Casimir inequalities for the spin-(1, 1, 3/2) Heisenberg chain of edge-sharing pentagons

Each cell n ∈ ℤ has spins aₙ, bₙ and cₙ of lengths 1, 1 and 3/2 (ħ = 1), and

H = Σₙ [aₙ·bₙ₊₁ + bₙ·cₙ + cₙ·aₙ₊₁ + aₙ·bₙ].

Bound the ground-state energy per cell, e, in exact rationals by adding angular momenta.

Bounds and percentage ranges are rounded outwards (lower ends down, upper ends up), but a fraction's decimal after ≈ is rounded to the nearest. The gap and percentages come from the printed bounds.

Averaged over n, let x = ⟨aₙ·bₙ₊₁⟩, y = ⟨bₙ·cₙ + cₙ·aₙ₊₁⟩/2 and z = ⟨aₙ·bₙ⟩, so that e = x + 2y + z. A block here is two groups of spins, with one coupling inside each and one between them. The pairs in a group of total length A add up to [A(A + 1) − Σs(s + 1)]/2, and groups of lengths A ≥ B have a scalar product in [−B(A + 1), AB]. A block's lowest level, averaged over its images under the lattice's symmetries, is a linear inequality on the means, and a linear program combines these.

Single bonds give x ≥ −2, y ≥ −5/2 and z ≥ −2, so e ≥ −2 − 5 − 2 = −9.

Blocks of three spins:
- b₂·(a₁ + c₂) ≥ −1×(5/2 + 1), so x + y ≥ −7/2 (the last optimum had −9/2).
- b₁·(a₁ + c₁) ≥ −1×(5/2 + 1), so y + z ≥ −7/2 (was −9/2).
Then e = (x + y) + (y + z) ≥ −7/2 − 7/2 = −7. An optimal point is x = −5/4, y = −9/4, z = −5/4.

Blocks of up to four spins:
- b₂·(a₁ + a₂ + c₂) ≥ −1×(7/2 + 1), so x + y + z ≥ −9/2 (was −19/4).
- c₁·(b₁ + a₂) ≥ −3/2×(2 + 1), so y ≥ −9/4.
Then e = (x + y + z) + y ≥ −9/2 − 9/4 = −27/4 = −6.75. An optimal point is x = −1, y = −9/4, z = −5/4. Such blocks of five or six gain nothing in x, y and z alone.

Bring in the uncoupled p = ⟨aₙ·cₙ + cₙ·bₙ₊₁⟩/2, q = ⟨aₙ·aₙ₊₁ + bₙ·bₙ₊₁⟩/2 and r = ⟨aₙ·cₙ₊₁ + cₙ·bₙ₊₂⟩/2, which must cancel in the end:
- With a₁ + a₂ + c₂ of length ½, 3/2, 5/2 or 7/2, 7 b₂·(a₁ + a₂ + c₂) + 2 (a₁·a₂ + a₁·c₂ + a₂·c₂) is at least −7 − 7 = −14, −35/2 − 4 = −43/2, −49/2 + 1 = −47/2 or −63/2 + 8 = −47/2, so 7x + 7y + 7z + 2p + 2q + 2r ≥ −47/2.
- With c₁ + a₂ of length ½, 3/2 or 5/2, −3 a₁·(c₁ + a₂) + 2 c₁·a₂ is at least −3/2 − 5 = −13/2, −9/2 − 2 = −13/2 or −15/2 + 3 = −9/2, so 2y − 3p − 3q ≥ −13/2.
- a₁·c₂ ≤ 1×3/2, so r ≤ 3/2.
Then e = (1/7)(7x + 7y + 7z + 2p + 2q + 2r) + (17/21)y + (2/21)(2y − 3p − 3q) − (2/7)r ≥ −47/14 − 51/28 − 13/21 − 3/7 = −523/84 ≈ −6.2262. An optimal point is x = −5/4, y = −9/4, z = −10/21, p = 4/21, q = 10/21, r = 3/2.

All two-group blocks of up to six among nine consecutive spins (ordered a₁, b₁, c₁, a₂, …), with 16 unknowns, give e ≥ −6.1421 from 13 inequalities, a separate certificate that is not printed. The uncoupled p, q and r were picked with hindsight, by trying subsets of the means in this program's certificate.

From above, take products of blocks in which two groups at full length are coupled to their least total spin. The projection theorem gives the moments, and a bond between blocks has their product. Periods of 1, 2 and 3 cells were searched.
- Single spins, repeated every three cells: point a₁, c₁, b₂, a₃, b₃ up and b₁, a₂, c₂, c₃ down. Then x = (1 − 2×1)/3 = −1/3, y = −3/2 and z = (−2×1 + 1)/3 = −1/3, so e ≤ −11/3 ≈ −3.6667.
- Pairs, repeated every three cells: couple c₂ with b₂ to total spin ½, pointing down, so that ⟨b₂·c₂⟩ = −5/2, ⟨cᶻ₂⟩ = −5/6 and ⟨bᶻ₂⟩ = 1/3; likewise c₃ with b₃, pointing down; point a₁, c₁, a₃ up and b₁, a₂ down. Then x = (1/3 − 1/3 − 1)/3 = −1/3, y = (−2×3/2 − 2×5/2 − 2×5/6)/6 = −29/18 and z = (−1 − 1/3 + 1/3)/3 = −1/3, so e ≤ −35/9 ≈ −3.8889.
- Up to five spins, repeated every three cells: couple b₁ + a₂ (spin 2) with c₁ to total spin ½, pointing down, so that, for example, ⟨b₁·c₁⟩ = −9/4, ⟨bᶻ₁⟩ = −1/2 and ⟨cᶻ₁⟩ = 1/2; likewise b₂ + a₃ with c₂, pointing up; likewise b₃ + a₄ with c₃, pointing up. Then x = (1/4 − 2×1/4)/3 = −1/12, y = −9/4 and z = (−2×1/4 + 1/4)/3 = −1/12, so e ≤ −14/3 ≈ −4.6667.

Numerically, locally translation-invariant density matrices on 7 spins certify e ≥ −5.885 (2 s for the best cluster tried), and a matrix-product state of bond dimension 32 certifies e ≤ −5.574 (3 s). The gap between the rational bounds −6.1421 (from all two-group blocks) and −14/3 is 1.475, about 26% of |e| ≈ 5.574. By the numerical bounds, the rational lower bound's own error is 17 to 39% of that gap.

The matrix-product state has x = −1.003, y = −2.030, z = −0.511, p = 0.316, q = 0.021 and r = 1.039 (uncertified). Its excess over −523/84, which includes its own error, is the sum of each inequality's slack times its multiplier:

inequality | slack | multiplier | product
7x + 7y + 7z + 2p + 2q + 2r ≥ −47/2 | 1.444 | 1/7 | 0.206
y ≥ −9/4 | 0.220 | 17/21 | 0.178
2y − 3p − 3q ≥ −13/2 | 1.429 | 2/21 | 0.136
r ≤ 3/2 | 0.461 | 2/7 | 0.132

These products, from the rounded means, add up to 0.652.

With coupling J on the z bonds, e = x + 2y + Jz. Leaving out the uncoupled pairs, the inequalities above give:

J | optimal x, y, z | e ≥
0 to 1 | −5/4, −9/4, −1 | −23/4 − J
1 to 2 | −1, −9/4, −5/4 | −11/2 − (5/4)J
2 to 4 | −1, −3/2, −2 | −4 − 2J